Choosing operators to bound an observable: one C–C σ bond and one C–H σ bond of crotonaldehyde

Crotonaldehyde (C₄H₆O, SMILES C/C=C/C=O, with its heavy atoms numbered from the left). Bond lengths in Å: C1–C2 1.48; C1–H6 1.09. We keep 4 electrons in 4 atom-centred combinations of RHF/6-31G orbitals, and freeze the other 34. They are 1 = sp(C1→C2), 2 = sp(C2→C1), 3 = sp(C1→H6), 4 = s(H6).

Let a_p and b_p remove an up and a down electron from orbital p, and E_pq = a_p†a_q + b_p†b_q. Then H = Σ h_pq E_pq + ½ Σ (pq|rs) (E_pq E_rs − δ_qr E_ps) is defined by these rounded integrals, with h_pq = h_qp and (pq|rs) = (qp|rs) = (rs|pq). Any others are set to zero. That can drop small repulsion integrals, apart from their mean field, which we add to h. With that and the rounding, this H is only a model of the active space. Energies are in millihartree.
h11 = −1930, h22 = −1654, h33 = −1938, h44 = −1504, h12 = −488, h13 = −141, h14 = −59, h23 = −56, h24 = −37, h34 = −407
(11|11) = 789, (11|22) = 501, (11|33) = 646, (11|44) = 374, (22|22) = 826, (22|33) = 381, (22|44) = 266, (33|33) = 776, (33|44) = 485, (44|44) = 816
(12|12) = 14, (13|13) = 68, (14|14) = 5, (23|23) = 5, (34|34) = 14
(11|12) = 15, (11|13) = 27, (11|14) = 19, (11|23) = 4, (11|24) = −4, (11|34) = −22, (22|12) = 18, (22|13) = 23, (22|14) = 13, (22|23) = −20, (22|24) = −7, (22|34) = −6, (33|12) = −8, (33|13) = 31, (33|14) = 8, (33|23) = 17, (33|24) = −2, (44|12) = −2, (44|13) = 27, (44|14) = −17, (44|23) = 12, (44|24) = −2, (44|34) = 25
(12|13) = 6, (13|14) = −5, (13|23) = −2, (13|34) = 7, (14|34) = −2

E₀ is the lowest energy of this finite-basis H for 4 electrons with total spin 0. ⟨H⟩ is linear in the moments γ_pq = ⟨E_pq⟩ and Γ(pq|rs) = ⟨E_pq E_rs⟩ − δ_qr γ_ps, the spin-free one- and two-electron reduced density matrices (RDMs). As H is real, we can take the state to be real, with γ_pq = γ_qp and Γ(pq|rs) = Γ(rs|pq) = Γ(qp|sr). Minimizing ⟨H⟩ over all values of the moments that meet a chosen set of necessary conditions is a semidefinite program, and gives a lower bound (the variational 2-RDM method, or bootstrap).

Our operators are the excitations E_pq, the triplet excitations M_pq = √6 b_p†a_q, the singlet pairs S_pq = b_q a_p + b_p a_q, the triplet pairs T_pq = √6 a_q a_p, the hole pairs S† and T†, and c_p = √2 a_p and c†. The square roots only clear fractions. Averaging a state over all directions of its spin leaves γ and Γ unchanged, so we always do so, for trial states too. Then γ and Γ determine the averages of our operators' products. Normal ordering gives
⟨E_pq†E_rs⟩ = δ_pr γ_qs + Γ(qp|rs)
⟨M_pq†M_rs⟩ = 3δ_pr γ_qs − Γ(qp|rs) − 2Γ(qs|rp)
⟨S_pq†S_rs⟩ = Γ(pr|qs) + Γ(ps|qr)

The N-representability conditions that we impose are:
- Sum rules, two for the number of electrons and one for the total spin: Σ γ_pp = 4, Σ_r Γ(pq|rr) = 3γ_pq and Σ_r Γ(pr|rq) = 0.
- Box bounds: 0 ≤ γ_pp ≤ 2, 0 ≤ Γ(pp|qq) ≤ 4, and any other γ is within ±1 and Γ within ±2.
- ⟨A†A⟩ ≥ 0 for each single operator A above.
- The square O†O has ⟨O†O⟩ ≥ 0 for every real combination O of the operators in a chosen basis, so that their moment matrix ⟨A†B⟩ is positive semidefinite. It has a block for each type of operator, and the constant 1 counts as type E. Complete blocks give the P (S, T), Q (S†, T†) and G (E, M) conditions.

This H is small enough to diagonalize, so we do that first. To make a trial state, we take the main kets of the exact lowest state, and optimize and round their amplitudes. This trial state, which we don't normalize, gives an upper bound. In its kets, pq creates the singlet pair a_p†b_q† + a_q†b_p†, and pp creates a_p†b_p†.
ψ = 100|12 34⟩ + 94|12 33⟩ + 87|22 33⟩ + 85|22 34⟩ + 82|11 34⟩ + 74|11 33⟩ + 70|12 44⟩ + 63|11 44⟩ + 57|22 44⟩ + 4|13 24⟩ − 3|11 22⟩ − 3|13 44⟩ − 3|23 44⟩ − 2|13 22⟩ − 2|14 22⟩ − 2|33 44⟩
Its energy is U ≈ −5914.092, and its correlation energy, counted from the determinant of its most occupied natural orbitals, is 29. The orbitals hold 0.98, 1.02, 1.12 and 0.88 electrons. By the gap we mean U minus the lower bound, and by a gain or loss a rise or fall of the lower bound. We also solve with complete blocks beforehand, and use that bound and E₀ to judge our progress and decide when to stop.

We want to bound X = Γ(12|12) in the lowest state with this number and spin. It is twice the amplitude for moving a pair between orbitals 1 and 2, and is 0.420 in ψ. That lowest state has ⟨H⟩ ≤ U, so we add that to the conditions, and find the least and the greatest X that they allow. We start from an empty basis, and add 20 operators by a greedy search for the energy's bound. That gives this basis:
Complete blocks: S†, T
Block S: S11, S33, S34, S44

We first find the interval that complete blocks allow, so that we can stop if ours gets nearly as narrow. At each step we look for single operators or groups of up to three that would rule out the solution at either end, and shortlist them by cheap estimates that use ψ. We try each candidate by solving for both ends again, and keep the one that narrows the interval most per operator. Those that we show or work through are picked afterwards: the winner, the best for each end and for the energy, and a sample that favours the better ones. We give each with the lowest eigenvalue that its block would have at each end's solution, and with what it would gain for the energy's own lower bound. The ends are rounded outwards, and their rises and falls follow from the rounded ends. Choices are made before rounding, and ties or very near ties are broken arbitrarily. Gains, losses and computed bounds follow from the rounded gaps, so a very small gain or loss shows as zero. Moments, matrix entries, weights and other diagnostics are each rounded from unrounded values, so they can disagree in the last digits, or show as zero when small. Numbers are computed in floating point unless they are called proved. Proved bounds are also rounded outwards, and the proof rounds U up. By the minimizer we mean the optimal moments, taken near their analytic centre if they aren't unique.

Step 1. Now 0.177 ≤ X ≤ 0.578, and the gap is 50.0. We try 13 candidates, and show 8.
The solution with the greatest X has Γ(14|41) = −0.65 (−0.42 in ψ; coefficient 5 in ⟨H⟩, counting every term with this moment), Γ(13|41) = −0.42 (−0.48 in ψ; coefficient −10 in ⟨H⟩), γ11 = 1.01, γ33 = 1.12, γ34 = 0.96, γ44 = 0.88, Γ(13|13) = −0.15, Γ(13|14) = 0.11 and Γ(13|31) = −0.53. For O = E14 − 0.7 E13 − 0.3 E31,
⟨O†O⟩ = [γ44 + Γ(14|41)] + 0.49[γ33 + Γ(13|31)] + 0.09[γ11 + Γ(13|31)] − 1.4[γ34 + Γ(13|41)] − 0.6Γ(13|14) + 0.42Γ(13|13) = 0.23 + 0.29 + 0.04 − 0.76 − 0.07 − 0.06 = −0.33, against 0.073 in ψ.
add | eigenvalue at the least X | at the greatest | rise of the least X | fall of the greatest | gain for the energy
E13, E14, E31 | −0.12 | −0.20 | 0.010 | 0.039 | 11.4
M11, M12 | −0.51 | −0.50 | 0.033 | 0.052 | 15.5
M11, M12, M41 | −1.0 | −0.68 | 0.046 | 0.064 | 20.5
S12, S13, S14 | −1.7 | −0.83 | 0.063 | 0.076 | 23.2
S13, S14 | −1.5 | −0.81 | 0.060 | 0.068 | 21.4
S22 | −0.036 | −0.019 | 0.001 | 0.001 | 0.1
S23 | −0.49 | −0.17 | 0.012 | 0.002 | 4.6
S24 | −0.51 | −0.24 | 0.016 | 0.002 | 5.4
We keep S13 and S14.

Step 2. Now 0.237 ≤ X ≤ 0.510, and the gap is 28.58. We try 12 candidates, and show 8.
The solution with the least X has Γ(22|22) = 0.21 (0.44 in ψ), Γ(11|22) = 0.71, Γ(12|21) = 0.71 and Γ(12|22) = 0.56. For O = S22 − 0.6 S12,
⟨O†O⟩ = 2Γ(22|22) + 0.36[Γ(11|22) + Γ(12|21)] − 2.4Γ(12|22) = 0.42 + 0.51 − 1.34 = −0.41, against 0.090 in ψ.
add | at the least | at the greatest | rise | fall | energy
E11, E12, E44 | −0.11 | 0.0027 | 0.024 | 0.000 | 6.97
E31, E32 | 0.029 | −0.014 | 0.000 | 0.007 | 1.26
M12, M22 | −0.19 | 0.018 | 0.025 | 0.000 | 1.76
M33, M44 | 0.13 | −0.021 | 0.000 | 0.003 | 0.62
S12, S22 | −0.42 | −0.20 | 0.049 | 0.009 | 2.44
S22 | −0.15 | −0.032 | 0.006 | 0.002 | 0.78
S23 | −0.034 | −0.035 | 0.001 | 0.016 | 0.52
S24 | −0.078 | −0.039 | 0.007 | 0.004 | 0.25
We keep S12 and S22.

Step 3. Now 0.286 ≤ X ≤ 0.501, and the gap is 26.14. We try 10 candidates, and show 7.
The solution with the greatest X has Γ(11|33) = 0.967 (1.07 in ψ), Γ(12|33) = 1.117, Γ(13|31) = −0.513, Γ(13|32) = −0.551, Γ(22|33) = 1.268 and Γ(23|32) = −0.610. For O = S13 − 0.8 S23,
⟨O†O⟩ = [Γ(11|33) + Γ(13|31)] + 0.64[Γ(22|33) + Γ(23|32)] − 1.6[Γ(12|33) + Γ(13|32)] = 0.454 + 0.421 − 0.906 = −0.031, against 0.021 in ψ.
add | at the least | at the greatest | rise | fall | energy
E22, E33, E34 | −0.14 | −0.0082 | 0.024 | 0.001 | 7.83
M11, M12, M21 | −0.076 | −0.021 | 0.012 | 0.003 | 1.71
M11, M22 | −0.074 | −0.011 | 0.011 | 0.001 | 1.74
M14, M24 | 0.11 | −0.014 | 0.000 | 0.005 | 0.00
M33, M44 | −0.074 | −0.011 | 0.011 | 0.001 | 1.74
S23 | −0.021 | −0.021 | 0.000 | 0.014 | 0.11
S24 | −0.022 | −0.021 | 0.000 | 0.011 | 0.12
We keep S23, which takes a singlet pair from sp(C2→C1) and sp(C1→H6).

Step 4. Now 0.286 ≤ X ≤ 0.487, and the gap is 26.03. We try 9 candidates, and show 5.
The solution with the least X has Γ(22|33) = 1.46 (1.17 in ψ) and Γ(33|33) = 0.43 (0.54 in ψ). For A = E33, B = E22 and C = E34,
⟨A†A⟩ = γ33 + Γ(33|33) = 1.55
⟨A†B⟩ = Γ(22|33) = 1.46, ⟨B†B⟩ = γ22 + Γ(22|22) = 1.39
⟨A†C⟩ = γ34 + Γ(33|34) = 1.48, ⟨B†C⟩ = Γ(22|34) = 0.94, ⟨C†C⟩ = γ44 + Γ(34|43) = 1.59
So O = A − 0.6B − 0.5C has ⟨O†O⟩ = −0.22, against 0.21 in ψ.
add | at the least | at the greatest | rise | fall | energy
E22, E33, E34 | −0.14 | −0.012 | 0.027 | 0.002 | 9.01
M11, M22 | −0.078 | 0.013 | 0.012 | 0.000 | 1.65
M14, M24 | 0.10 | −0.015 | 0.000 | 0.001 | 0.00
M31, M32 | 0.10 | −0.011 | 0.000 | 0.001 | 0.00
S24 | −0.0030 | −0.0049 | 0.000 | 0.000 | 0.01
We keep E22, E33 and E34.

Step 5. Now 0.313 ≤ X ≤ 0.485, and the gap is 17.02. We try 20 candidates, and show 6.
The solution with the greatest X has Γ(12|21) = 0.51 (0.58 in ψ; coefficient 14 in ⟨H⟩) and Γ(22|33) = 1.24 (1.17 in ψ). For A = E22, B = E21 and C = E33,
⟨A†A⟩ = γ22 + Γ(22|22) = 1.520
⟨A†B⟩ = γ12 + Γ(12|22) = 1.5018, ⟨B†B⟩ = γ11 + Γ(12|21) = 1.494
⟨A†C⟩ = Γ(22|33) = 1.242, ⟨B†C⟩ = Γ(12|33) = 1.111, ⟨C†C⟩ = γ33 + Γ(33|33) = 1.64
So O = A − 0.9B − 0.16C has ⟨O†O⟩ = −0.0086, against 0.028 in ψ.
add | at the least | at the greatest | rise | fall | energy
E11 | −0.000007 | −0.00055 | 0.000 | 0.000 | 0.13
E11, E12, E21 | −0.093 | −0.029 | 0.036 | 0.026 | 10.13
E14 | −0.000012 | 0 | 0.000 | 0.000 | 0.00
E21 | −0.032 | −0.018 | 0.008 | 0.013 | 3.19
E24 | −0.000002 | −0.000003 | 0.000 | 0.000 | 0.00
E43, E44 | −0.076 | −0.022 | 0.033 | 0.024 | 10.01
We keep E43 and E44.

Step 6. Now 0.3468 ≤ X ≤ 0.4608, and the gap is 7.01. We try 21 candidates, and show 11.
The solution with the greatest X has Γ(11|11) = 0.44 (0.40 in ψ) and γ12 = 0.996 (0.986 in ψ; coefficient −976 in ⟨H⟩). For A = M12, B = M11 and C = M34,
⟨A†A⟩ = 3γ22 − 2Γ(11|22) − Γ(12|21) = 1.4409
⟨A†B⟩ = 3γ12 − 3Γ(11|12) = 1.5258, ⟨B†B⟩ = 3γ11 − 3Γ(11|11) = 1.6163
⟨A†C⟩ = −Γ(12|43) − 2Γ(13|42) = −0.050, ⟨B†C⟩ = −Γ(11|34) − 2Γ(13|41) = 0.005, ⟨C†C⟩ = 3γ44 − 2Γ(33|44) − Γ(34|43) = 0.90
So O = A − 0.94B + 0.06C has ⟨O†O⟩ = −0.0028, against 0.012 in ψ.
add | at the least | at the greatest | rise | fall | energy
1 | −0.0018 | −0.00015 | 0.0021 | 0.0002 | 0.03
E12 | −0.0058 | −0.0058 | 0.0007 | 0.0010 | 0.19
E13 | −0.000045 | −0.000006 | 0.0000 | 0.0000 | 0.01
E31 | −0.00026 | −0.000059 | 0.0002 | 0.0001 | 0.01
E41 | −0.000062 | −0.000080 | 0.0000 | 0.0001 | 0.02
E42 | −0.000082 | −0.000049 | 0.0001 | 0.0000 | 0.01
M11, M12, M21 | −0.034 | −0.00050 | 0.0141 | 0.0000 | 1.40
M11, M12, M34 | −0.040 | −0.0014 | 0.0216 | 0.0002 | 2.58
M11, M22 | −0.033 | 0 | 0.0139 | 0.0000 | 1.43
M12, M22 | −0.035 | 0.0016 | 0.0135 | 0.0000 | 1.32
S24 | −0.016 | −0.015 | 0.0021 | 0.0015 | 0.21
We keep M11, M12 and M34.

Step 7. Now 0.3684 ≤ X ≤ 0.4606, and the gap is 4.43. We try 21 candidates, and show 8.
The solution with the least X has Γ(11|22) = 0.63 (0.58 in ψ) and Γ(12|43) = 1.04 (0.99 in ψ; coefficient 0 in ⟨H⟩). For A = M34, B = M12, C = M22 and D = M33,
⟨A†A⟩ = 3γ44 − 2Γ(33|44) − Γ(34|43) = 0.884
⟨A†B⟩ = −Γ(12|43) − 2Γ(13|42) = −0.066, ⟨B†B⟩ = 3γ22 − 2Γ(11|22) − Γ(12|21) = 1.174
⟨A†C⟩ = −Γ(22|34) − 2Γ(23|42) = −0.001, ⟨B†C⟩ = −3Γ(12|22) = −1.486, ⟨C†C⟩ = 3γ22 − 3Γ(22|22) = 1.88
⟨A†D⟩ = 3γ34 − 3Γ(33|34) = 1.242, ⟨B†D⟩ = −Γ(12|33) − 2Γ(13|32) = 0.011, ⟨C†D⟩ = −Γ(22|33) − 2Γ(23|32) = −0.071, ⟨D†D⟩ = 3γ33 − 3Γ(33|33) = 1.73
So O = A + 0.9B + 0.7C − 0.7D has ⟨O†O⟩ = −0.072, against 0.014 in ψ.
add | at the least | at the greatest | rise | fall | energy
E11 | −0.0040 | −0.00027 | 0.0031 | 0.0001 | 0.16
E11, E12, E21 | −0.012 | −0.014 | 0.0063 | 0.0042 | 0.83
M13 | −0.0039 | −0.00046 | 0.0019 | 0.0001 | 0.19
M22, M33 | −0.028 | −0.011 | 0.0025 | 0.0007 | 0.12
M23 | −0.0035 | −0.00047 | 0.0019 | 0.0001 | 0.18
M33 | −0.015 | −0.010 | 0.0006 | 0.0006 | 0.02
M41, M42, M44 | −0.014 | −0.019 | 0.0007 | 0.0014 | 0.02
M44 | −0.0091 | −0.010 | 0.0003 | 0.0007 | 0.02
We keep E11, E12 and E21.

Step 8. Now 0.3747 ≤ X ≤ 0.4564, and the gap is 3.60. We try 26 candidates, and show 8.
The solution with the least X has Γ(11|22) = 0.62 (0.58 in ψ) and Γ(12|21) = 0.62 (0.58 in ψ; coefficient 14 in ⟨H⟩). For A = M21, B = M11 and C = M34,
⟨A†A⟩ = 3γ11 − 2Γ(11|22) − Γ(12|21) = 1.064
⟨A†B⟩ = −3Γ(11|12) = −1.412, ⟨B†B⟩ = 3γ11 − 3Γ(11|11) = 1.860
⟨A†C⟩ = −Γ(12|34) − 2Γ(14|32) = 0.087, ⟨B†C⟩ = −Γ(11|34) − 2Γ(13|41) = −0.02, ⟨C†C⟩ = 3γ44 − 2Γ(33|44) − Γ(34|43) = 0.88
So O = A + 0.75B − 0.1C has ⟨O†O⟩ = −0.013, against 0.021 in ψ.
add | at the least | at the greatest | rise | fall | energy
E24 | −0.00024 | −0.00024 | 0.0002 | 0.0003 | 0.04
E31, E32, E41 | −0.0026 | −0.0015 | 0.0012 | 0.0002 | 0.14
E32 | −0.00074 | −0.000075 | 0.0009 | 0.0000 | 0.09
M13 | −0.0020 | −0.00073 | 0.0011 | 0.0001 | 0.16
M33 | −0.014 | −0.0093 | 0.0017 | 0.0015 | 0.44
M21 | −0.011 | −0.000006 | 0.0032 | 0.0000 | 0.27
M21, M43 | −0.011 | −0.014 | 0.0038 | 0.0013 | 0.48
M43 | −0.0045 | −0.0082 | 0.0005 | 0.0005 | 0.15
We keep M33, which flips the spin in sp(C1→H6).

Step 9. Now 0.3764 ≤ X ≤ 0.4549, and the gap is 3.16. We try 28 candidates, and show 7.
The solution with the greatest X has Γ(12|12) = 0.455 (0.420 in ψ; coefficient 14 in ⟨H⟩). For A = M34, B = M12, C = M21 and D = M33,
⟨A†A⟩ = 3γ44 − 2Γ(33|44) − Γ(34|43) = 0.8925
⟨A†B⟩ = −Γ(12|43) − 2Γ(13|42) = −0.0609, ⟨B†B⟩ = 3γ22 − 2Γ(11|22) − Γ(12|21) = 1.4260
⟨A†C⟩ = −Γ(12|34) − 2Γ(14|32) = 0.0540, ⟨B†C⟩ = −3Γ(12|12) = −1.3646, ⟨C†C⟩ = 3γ11 − 2Γ(11|22) − Γ(12|21) = 1.3093
⟨A†D⟩ = 3γ34 − 3Γ(33|34) = 1.2450, ⟨B†D⟩ = −Γ(12|33) − 2Γ(13|32) = 0.0008, ⟨C†D⟩ = −Γ(12|33) − 2Γ(13|32) = 0.0008, ⟨D†D⟩ = 3γ33 − 3Γ(33|33) = 1.7479
So O = A + 0.9B + 0.9C − 0.7D has ⟨O†O⟩ = −0.0035, against 0.0094 in ψ.
add | at the least | at the greatest | rise | fall | energy
E23 | −0.00030 | −0.00027 | 0.0004 | 0.0004 | 0.07
E31, E42 | −0.012 | −0.0012 | 0.0028 | 0.0003 | 0.40
M21 | −0.0061 | −0.0013 | 0.0020 | 0.0002 | 0.06
M21, M31 | −0.0062 | −0.0024 | 0.0023 | 0.0006 | 0.11
M21, M43 | −0.0079 | −0.0056 | 0.0022 | 0.0011 | 0.11
M22 | −0.0015 | −0.00016 | 0.0001 | 0.0000 | 0.01
M24 | −0.00078 | −0.00043 | 0.0003 | 0.0001 | 0.03
We keep M21, which moves an electron from sp(C1→C2) to sp(C2→C1) and flips its spin.

Step 10. Now 0.3784 ≤ X ≤ 0.4547, and the gap is 3.10. We try 24 candidates, and show 10.
The solution with the greatest X has Γ(24|42) = −0.470 (−0.458 in ψ; coefficient 0 in ⟨H⟩) and Γ(13|31) = −0.571 (−0.557 in ψ; coefficient 68 in ⟨H⟩). For A = E42, B = E31 and C = E41,
⟨A†A⟩ = γ22 + Γ(24|42) = 0.5488
⟨A†B⟩ = Γ(13|42) = −0.4747, ⟨B†B⟩ = γ11 + Γ(13|31) = 0.409
⟨A†C⟩ = γ12 + Γ(14|42) = 0.5569, ⟨B†C⟩ = Γ(13|41) = −0.4733, ⟨C†C⟩ = γ11 + Γ(14|41) = 0.572
So O = A + 0.7B − 0.4C has ⟨O†O⟩ = −0.0043, against 0.010 in ψ.
add | at the least | at the greatest | rise | fall | energy
E13, E24 | −0.011 | −0.0013 | 0.0020 | 0.0005 | 0.41
E24 | −0.00050 | −0.00027 | 0.0003 | 0.0003 | 0.06
E31, E41, E42 | −0.011 | −0.0032 | 0.0027 | 0.0021 | 0.52
E31, E42 | −0.011 | −0.0013 | 0.0019 | 0.0004 | 0.42
E32 | −0.00070 | −0.00020 | 0.0006 | 0.0001 | 0.06
E41 | −0.00069 | −0.00030 | 0.0008 | 0.0002 | 0.06
M23 | −0.0016 | −0.00033 | 0.0012 | 0.0001 | 0.09
M31, M42, M43 | −0.0050 | −0.0053 | 0.0014 | 0.0013 | 0.17
M32 | −0.0030 | −0.0010 | 0.0003 | 0.0004 | 0.05
M43 | −0.0027 | −0.0042 | 0.0002 | 0.0009 | 0.05
We keep E31, E41 and E42.

We have added 21 operators. We stop here to keep the program small. A greedy search for the energy's bound, in which we allow larger groups, would have added E11, E12, E21, E22, E31, E33, E34, E42, E43, E44, M11, M12, M13, M21, M34, M43, S12, S13, S14, S22 and S23 instead.
basis | least X | greatest X | energy's gap
chosen for X | 0.381 | 0.453 | 2.576
chosen for the energy | 0.382 | 0.455 | 2.589
complete | 0.395 | 0.440 | 0.977

For a proof, we bound H + fX from below with our basis, where 1/|f| is about the multiplier of the energy condition at each end. The certificates, rounded to rational numbers and verified in exact arithmetic, prove that in every state with this number and spin:
⟨H⟩ + 150X ≥ −5856.93, so ⟨H⟩ ≤ −5914.09 gives X ≥ 0.381.
⟨H⟩ − 140X ≥ −5977.46, so ⟨H⟩ ≤ −5914.09 gives X ≤ 0.453.
So we have proved 0.381 ≤ X ≤ 0.453 in the lowest state of this H with this number and spin. The exact state from our earlier diagonalization has X ≈ 0.420.